Counting the bound states of the well (1 + 2r)/(1 + r)⁵

In the continuum in three dimensions, H = −∇² + V(r) (ħ = 1, mass ½), with V(r) = −600(1 + 2r)/(1 + r)⁵. For E = 0, −40 and −100, limit the number N(ℓ) of levels below E with angular momentum ℓ, and the total Σ(2ℓ + 1)N(ℓ).

Limits and their constants are rounded outwards to the digits shown (lower ones down, upper ones up), before being turned into whole counts. The tables' limits and the percentages come from the printed numbers.

In t = ln r, N(ℓ) counts the levels of −d²/dt² − q below −λ², where λ = ℓ + ½ and q = r²(E − V). At E = 0, q = 600r²(1 + 2r)/(1 + r)⁵, which peaks at r ≈ 1.2. As q ≤ 57.02 ≤ 8.5², only ℓ ≤ 7 can count (Hardy). Each nodal interval needs its own share of ∫q₊^p dt, where q₊ = max(q, 0) (Bargmann for p = 1, otherwise Glaser–Martin–Grosse–Thirring):
∫q₊ dt = 150, times 1/2, gives N ≤ 75.00/λ
∫q₊² dt = 41000/7 ≈ 5857.1, times 3/16, gives N ≤ 1098.3/λ³
∫q₊⁴ dt = 55620000000/4199 ≈ 1.3246×10⁷, times 945/8192, gives N ≤ 1529000/λ⁷
∫√q₊ dt ≈ 29.858, times 2/π, gives N ≤ 19.01, as V is monotonic (Calogero–Cohn)
Solvable wells in t, with y ∝ r^b, give both limits. Pöschl and Teller's c + Ay/(1 + y)² has ⌈(√(A + b²/4) − 2√(λ² − c))/b − ½⌉ levels. A negative count means none. Interval arithmetic proves:
(a) Aimed at ℓ = 5, y = (r/1.2)^(5/4) allows q ≥ −15.91 + 288y/(1 + y)², so N ≥ ⌈13.085 − 8√(λ² + 15.91)/5⌉.
(b) Aimed at ℓ = 0, y = (r/1.2)^(3/2) allows q ≥ −0.96 + 228y/(1 + y)², so N ≥ ⌈9.578 − 4√(λ² + 0.96)/3⌉.
(c) Aimed at ℓ = 0, y = (r/1.2)^(3/2) allows q ≤ 240y/(1 + y)², so N ≤ ⌈9.841 − 4λ/3⌉.
The table has the three integral limits that depend on λ, which are to be rounded down, and the lettered ones, which are to be rounded up. Then come the range that all the limits prove, Calogero and Cohn's included, and the true N from a validated node count.
ℓ | p=1 | p=2 | p=4 | (a) | (b) | (c) | proved | N
0 | 150 | 8790 | 196000000 | 6.65 | 8.11 | 9.18 | 9–10 | 9
1 | 50.0 | 326 | 89500 | 6.26 | 7.18 | 7.85 | 8 | 8
2 | 30.0 | 70.3 | 2510 | 5.55 | 5.99 | 6.51 | 6–7 | 7
3 | 21.5 | 25.7 | 238 | 4.59 | 4.73 | 5.18 | 5–6 | 5
4 | 16.7 | 12.1 | 40.92 | 3.46 | 3.43 | 3.85 | 4 | 4
5 | 13.7 | 6.61 | 10.1 | 2.21 | 2.12 | 2.51 | 3 | 3
6 | 11.6 | 3.9993 | 3.12 | 0.88 | 0.81 | 1.18 | 1–2 | 1
7 | 10.0 | 2.61 | 1.15 | −0.51 | −0.51 | −0.15 | 0 | 0
The total, 185, is bracketed by 9 + 24 + 30 + 35 + 36 + 33 + 13 = 180 and 10 + 24 + 35 + 42 + 36 + 33 + 26 = 206. For ℓ ≤ 7, Bargmann alone allows 1177, and all the integrals 532. Numerically, as λ rises from ½, N drops at λ ≈ 0.9569, 1.8206, 2.6466, 3.4457, 4.2241, 4.9861, 5.7344, 6.4712 and 7.1981. These have Σλ ≈ 37.4837 and Σλ³ ≈ 1098.20, which are 50% and 99.99% of their Lieb–Thirring limits, 75.00 and 1098.3.

At E = −40, q = 40r²(−1 + 15/(1 + r)⁵ + 30r/(1 + r)⁵), which peaks at r ≈ 0.61 and vanishes at 1.19. As q ≤ 30.94 ≤ 6.5², only ℓ ≤ 5 can count. The integrals are about 47.180, 1026.6, 695880 and 12.328, so N ≤ 23.59/λ, 192.5/λ³, 80280/λ⁷ and 7.85.
Morse's c + A(2y − y²) has ⌈(√A − √(λ² − c))/|b| − ½⌉ levels.
(a) Aimed at ℓ = 4, y = r/0.61 allows q ≥ −13.08 + 44(2y − y²), so N ≥ ⌈6.133 − √(λ² + 13.08)⌉.
(b) Aimed at ℓ = 0, y = (r/0.65)^(5/4) allows q ≥ −1.62 + 31(2y − y²), so N ≥ ⌈3.954 − 4√(λ² + 1.62)/5⌉.
(c) Aimed at ℓ = 4, y = (r/0.58)³ allows q ≤ 10.76 + 84y/(1 + y)², so N ≤ ⌈2.596 − 2√(λ² − 10.76)/3⌉ for λ² > 10.76.
(d) Aimed at ℓ = 0, y = (r/0.52)² allows q ≤ 0.03 + 132y/(1 + y)², so N ≤ ⌈5.267 − √(λ² − 0.03)⌉.
ℓ | p=1 | p=2 | p=4 | (a) | (b) | (c) | (d) | proved | N
0 | 47.2 | 1540 | 10300000 | 2.48 | 2.86 | none | 4.80 | 3–5 | 4
1 | 15.8 | 57.1 | 4700 | 2.21 | 2.38 | none | 3.78 | 3–4 | 3
2 | 9.44 | 12.4 | 132 | 1.73 | 1.70 | none | 2.78 | 2–3 | 2
3 | 6.74 | 4.49 | 12.5 | 1.10 | 0.97 | 1.79 | 1.78 | 2 | 2
4 | 5.25 | 2.12 | 2.15 | 0.35 | 0.21 | 0.55 | 0.78 | 1 | 1
5 | 4.29 | 1.16 | 0.53 | −0.45 | −0.57 | −0.34 | −0.23 | 0 | 0
The total, 46, is bracketed by 3 + 9 + 10 + 14 + 9 = 45 and 5 + 12 + 15 + 14 + 9 = 55.

At E = −100, q = 100r²(−1 + 6/(1 + r)⁵ + 12r/(1 + r)⁵), which peaks at r ≈ 0.40 and vanishes at 0.707. As q ≤ 16.14 ≤ 4.5², only ℓ ≤ 3 can count. The integrals are about 22.056, 246.7203, 45073 and 8.1424, so N ≤ 11.03/λ, 46.27/λ³, 5200/λ⁷ and 5.19.
(a) Aimed at ℓ = 2, y = (r/0.4)^(5/4) allows q ≥ −3.12 + 19(2y − y²), so N ≥ ⌈2.987 − 4√(λ² + 3.12)/5⌉.
(b) Aimed at ℓ = 0, y = (r/0.43)^(3/2) allows q ≥ −0.15 + 15(2y − y²), so N ≥ ⌈2.081 − 2√(λ² + 0.15)/3⌉.
(c) Aimed at ℓ = 2, y = (r/0.36)³ allows q ≤ 2.72 + 60y/(1 + y)², so N ≤ ⌈2.130 − 2√(λ² − 2.72)/3⌉ for λ² > 2.72.
(d) Aimed at ℓ = 0, y = (r/0.3)^(5/2) allows q ≤ 0.14 + 88y/(1 + y)², so N ≤ ⌈3.286 − 4√(λ² − 0.14)/5⌉.
ℓ | p=1 | p=2 | p=4 | (a) | (b) | (c) | (d) | proved | N
0 | 22.1 | 371 | 666000 | 1.51 | 1.65 | none | 3.03 | 2–4 | 2
1 | 7.36 | 13.8 | 305 | 1.13 | 1.04 | none | 2.13 | 2–3 | 2
2 | 4.42 | 2.97 | 8.52 | 0.53 | 0.39 | 0.88 | 1.31 | 1 | 1
3 | 3.16 | 1.08 | 0.81 | −0.15 | −0.27 | 0.08 | 0.51 | 0 | 0
The total, 13, is bracketed by 2 + 6 + 5 = 13 and 4 + 9 + 5 = 18.